Frustrating spins 5/2 on a square with coupled diagonals

All 4 sites have spin s = 5/2. H = Σ J Sᵢ·Sⱼ over 6 bonds:
J = 4 on 2–3, 3–4
J = 3 on 1–3
J = x on 1–2, 1–4, 2–4
As x rises from 0, bound the first point x* at which the ground state's total spin changes.

Bounds are rounded outwards (lower ones down, upper ones up), and the intercepts and slopes of the states' lines are rounded up. Percentages come from the printed bounds.

Write H = A + xB. For x ≤ 0, Lieb–Mattis applies to the sublattices {1,2,4} and {3}, of spins 3×5/2 = 15/2 and 5/2, so S = 5. Let E be the lowest energy with S = 5, and F that of the other 10 sectors. Certified diagonalization (<0.1 s) gives, at x = 0:
S | multiplets | energy ≥ | slope ⟨B⟩ ≤
1 | 15 | −47.251 | −5.340
2 | 21 | −54.391 | −0.855
3 | 24 | −62.026 | 4.659
4 | 24 | −69.942 | 11.186
5 | 21 | −78.036 | 18.717
6 | 15 | −56.137 | 18.690
7 | 10 | −30.531 | 18.674
8 | 6 | −1.198 | 18.676
The 3 sectors left out have energy ≥ −41.251.

Split B into solvable pieces, with S(…) summing spins:
  0.5 S(1,2,4)² ≥ 0.5×(1/2)×(3/2) = 0.375
Subtract the squares' s(s+1) terms, 1.5×8.75 = 13.125. So B ≥ 0.375 − 13.125 = −12.75. By Weyl, F ≥ −69.942 − 12.75x while E's state at x = 0 gives E ≤ −78.035 + 18.717x, so x* ≥ 8.093/31.467 ≥ 0.257.

E and F are concave, so they lie above their chords and below their states' lines ⟨A⟩ + x⟨B⟩. The spin holds while one of E's lines is under F's chords, and has changed once one of F's lines is under E's chords. A coarse scan first finds the spin changed at x = 1.5, so start there.
x = 1.5: E ≥ −49.998 with line −77.97 + 18.649x, and F ≥ −55.794 (S = 2) with line −54.182 − 1.073x.
  −78.035 + 18.717x minus F's chord is −8.093 at 0 and 5.8345 at 1.5, so x* ≥ 1.5×8.093/13.9275 ≥ 0.87.
  S = 4's line from x = 0, −69.941 + 11.186x, minus E's chord is 8.095 at 0 and −3.164 at 1.5, so x* ≤ 1.5×8.095/11.259 ≤ 1.08.
x = 1: E ≥ −59.333 with line −78.017 + 18.685x, and F ≥ −58.783 (S = 4) with line −69.906 + 11.124x.
  [0, 1] is safe: at worst, at 1, −59.332 < −58.783.
  −78.017 + 18.685x minus F's chord is −0.549 at 1 and 5.8045 at 1.5, so x* ≥ 1 + 0.5×0.549/6.3535 ≥ 1.043.
  −69.906 + 11.124x minus E's chord is 0.551 at 1 and −3.222 at 1.5, so x* ≤ 1 + 0.5×0.551/3.773 ≤ 1.074.
x = 1.09: E ≥ −57.6508 with line −78.0119 + 18.68x, and F ≥ −57.7815 (S = 4) with line −69.8961 + 11.1145x.
  −78.0119 + 18.68x minus F's chord is −0.5489 at 1 and 0.1308 at 1.09, so x* ≥ 1 + 0.09×0.5489/0.6797 ≥ 1.0726.
  −69.8961 + 11.1145x minus E's chord is 0.5514 at 1 and −0.130495 at 1.09, so x* ≤ 1 + 0.09×0.5514/0.681895 ≤ 1.0728.

So 1.0726 ≤ x* ≤ 1.0728. The width is 0.019% of the lower end, and Weyl's bound reached 24% of that end. To first order in x, S = 4 would cross at (−69.942 + 78.036)/(18.717 − 11.186) ≈ 1.07. Classical spins start to cant near 1.09. Further diagonalization finds a ground state with S = 4 at x = 1.08; S = 2 at x = 1.5; S = 0 at x = 3 and 4.5; S = 1 at x = 6 and 9; S = 2 at x = 15 and 30.